Stretching zero-point energy of dimethyl diselenide

Consider the 9 bonds of dimethyl diselenide (SMILES C[Se][Se]C), with the dihedral C–Se–Se–C near 90°, leaving out all other motion: 1 and 2 are C–Se (1.974 Å, a = 1.55 Å⁻¹); 3 is Se–Se (2.349 Å, a = 1.46 Å⁻¹); 4 and 5 are C–H (1.101 Å, a = 1.94 Å⁻¹); 6 and 7 are C–H (1.098 Å, a = 1.95 Å⁻¹); 8 and 9 are C–H (1.097 Å, a = 1.94 Å⁻¹). With Δrᵢ a bond's extension and aᵢ its Morse parameter, let xᵢ = aᵢΔrᵢ ∈ ℝ, pᵢ = −i∂/∂xᵢ and yᵢ = 1 − exp(−xᵢ). Wilson's kinetic matrix and B3LYP/def2-SVP force constants, rounded and without couplings under 0.4%, give symmetric matrices g and f. In cm⁻¹, H = p·gp + y·fy, with

p·gp = 3.88(p₁² + p₂²) + 0.899p₃² + 68.2(p₄² + p₅² + p₈² + p₉²) + 68.9(p₆² + p₇²) − 0.18(p₁p₃ + p₂p₃) − 2.3(p₁p₄ + p₂p₅) − 3(p₁p₆ + p₂p₇) − 2.9(p₁p₈ + p₂p₉) − 3.5(p₄p₆ + p₅p₇) − 3.6(p₄p₈ + p₅p₉) − 3.7(p₆p₈ + p₇p₉),
y·fy = 26200(y₁² + y₂²) + 22700y₃² + 35700(y₄² + y₅²) + 35800(y₆² + y₇²) + 36400(y₈² + y₉²) + 260y₁y₂ + 2100(y₁y₃ + y₂y₃) + 830(y₁y₄ + y₂y₅) + 600(y₁y₆ + y₂y₇) + 540(y₁y₈ + y₂y₉).

Bound its lowest eigenvalue E. All claims are about this model, not about experiment.

Bounds, including any figure marked "at least", are rounded outwards (lower ones down, upper ones up); within lower bounds, ε and d·η/2 are rounded up, and the bonds' energies down. The percentages below come from the printed numbers.

Uncoupled, each bond would be a Morse oscillator with energy √(gᵢᵢfᵢᵢ) − gᵢᵢ/4, in all 2·317.865 + 142.629 + 2·1543.315 + 2·1553.323 + 2·1558.539 = 10088.713. Since |2gᵢⱼpᵢpⱼ| ≤ ε(gᵢᵢpᵢ² + gⱼⱼpⱼ²) for ε = |gᵢⱼ|/√(gᵢᵢgⱼⱼ), and likewise for f, paying for the cross terms leaves the shares (0.698, 0.698, 0.902, 0.876, 0.876, 0.855, 0.855, 0.856, 0.856) of the gᵢᵢ and (0.918, 0.918, 0.912, 0.986, 0.986, 0.99, 0.99, 0.991, 0.991) of the fᵢᵢ. So E ≥ 2·254.54 + 129.36 + 2·1435.22 + 2·1430.21 + 2·1436.56 = 9242.42, and with one quantum in bond 3 the next level is at least 9499.93.

Completing a square with any vector field F(x) gives p·gp ≥ div F − F·g⁻¹F. Take F = N(y − η) for a matrix N with diagonal d, so that div F = Σdᵢ(1 − yᵢ), and put η = f⁻¹d/2. What remains is a quadratic form, and

E ≥ tr N − d·η/2 whenever f − Nᵀg⁻¹N ⪰ 0.

For N = diag(239.5, 239.5, 137.8, 1492, 1492, 1491.4, 1491.4, 1496.5, 1496.5) that matrix has the pivots 11000, 11000, 1470, 2670, 2670, 2200, 2200, 49.4, 4.12, and E ≥ 9576.6 − 93.92. The choice N = √(gf) makes the matrix vanish. Its trace is half the sum of the harmonic frequencies 284.9, 628.8, 631.1, 3052.6, 3052.6, 3169.3, 3169.3, 3189.2, 3189.2, which before their rounding is at least 10183.539. It has d = (315.60, 315.60, 142.28, 1559.93, 1559.93, 1570.03, 1570.03, 1575.08, 1575.08) and η = (0.00507, 0.00507, 0.00266, 0.0218, 0.0218, 0.0219, 0.0219, 0.0216, 0.0216), whose unrounded values give d·η/2 ≤ 104.159.

From above, take the product of exp(−bᵢ(1 − mᵢ)xᵢ + bᵢyᵢ), with b = (82.17, 82.17, 158.9, 22.88, 22.88, 22.79, 22.79, 23.1, 23.1) and means ⟨y⟩ = m = (0.00513, 0.00513, 0.00267, 0.0218, 0.0218, 0.0219, 0.0219, 0.0216, 0.0216). Its energy is 4992.05 (kinetic) + 4992.94 (variances) + 104.28 (m·fm). Ritz's method multiplies it by polynomials in y. Each distance below is to the best opposite bound, 10079.380 or 10079.415, relative to the anharmonic correction 104.159.

method | bound | distance | time
N diagonal | ≥ 9482.68 | 573% | 40 ms
N on bonds that meet (37 entries) | ≥ 10078.0 | 1.4% | 80 ms
N full (81 entries) | ≥ 10079.380 | 0.034% | 60 ms
degree 0 (1 function) | ≤ 10089.3 | 9.5% | 60 ms
degree 2 (55 functions) | ≤ 10079.63 | 0.24% | 70 ms
degree 4 (715 functions) | ≤ 10079.417 | 0.036% | 100 ms
degree 6 (5005 functions) | ≤ 10079.415 | 0.034% | 300 ms

Temple's inequality cannot start, since 9499.93 is 579 below the trial energy. So 10079.380 ≤ E ≤ 10079.415 for dimethyl diselenide, and the uncoupled value is too high by at least 9.2.

Forcing some entries of N to zero, and maximizing its trace again, shows what the 5 kinds of pair with the largest |NᵢⱼNⱼᵢ| are worth; the loss is the fall in the lower bound. Couplings are relative to the geometric mean of the diagonal, and the correlation of the y's is the Ritz state's.

pairs | bonds | in g | in f | correlation | loss
(6,8) (7,9) | C–H, C–H | −0.027 | 0 | −0.013 | 84
(4,8) (5,9) | C–H, C–H | −0.026 | 0 | −0.013 | 82
(4,6) (5,7) | C–H, C–H | −0.026 | 0 | −0.013 | 79
(1,8) (2,9) | C–Se, C–H | −0.089 | 0.009 | −0.038 | 120
(1,6) (2,7) | C–Se, C–H | −0.092 | 0.010 | −0.039 | 120

For other masses, recalculate the full N, and the Ritz value at degree 6 with b and m adapted to the new g. A deuteron on bond 4 makes g₄₄ = 36.75 and 9671.318 ≤ E ≤ 9671.355. A deuteron on bond 6 makes g₆₆ = 37.12 and 9668.227 ≤ E ≤ 9668.265. A deuteron on bond 8 makes g₈₈ = 36.75 and 9666.963 ≤ E ≤ 9667.001. In this model deuterium therefore prefers bond 8 (C–H), by at least 1.2 cm⁻¹.

Gaps and ratios use the printed bounds unless stated. Intermediate decimals and uncertified values are each rounded from full precision. The final lower bound is that of the full N, kept to eight decimals.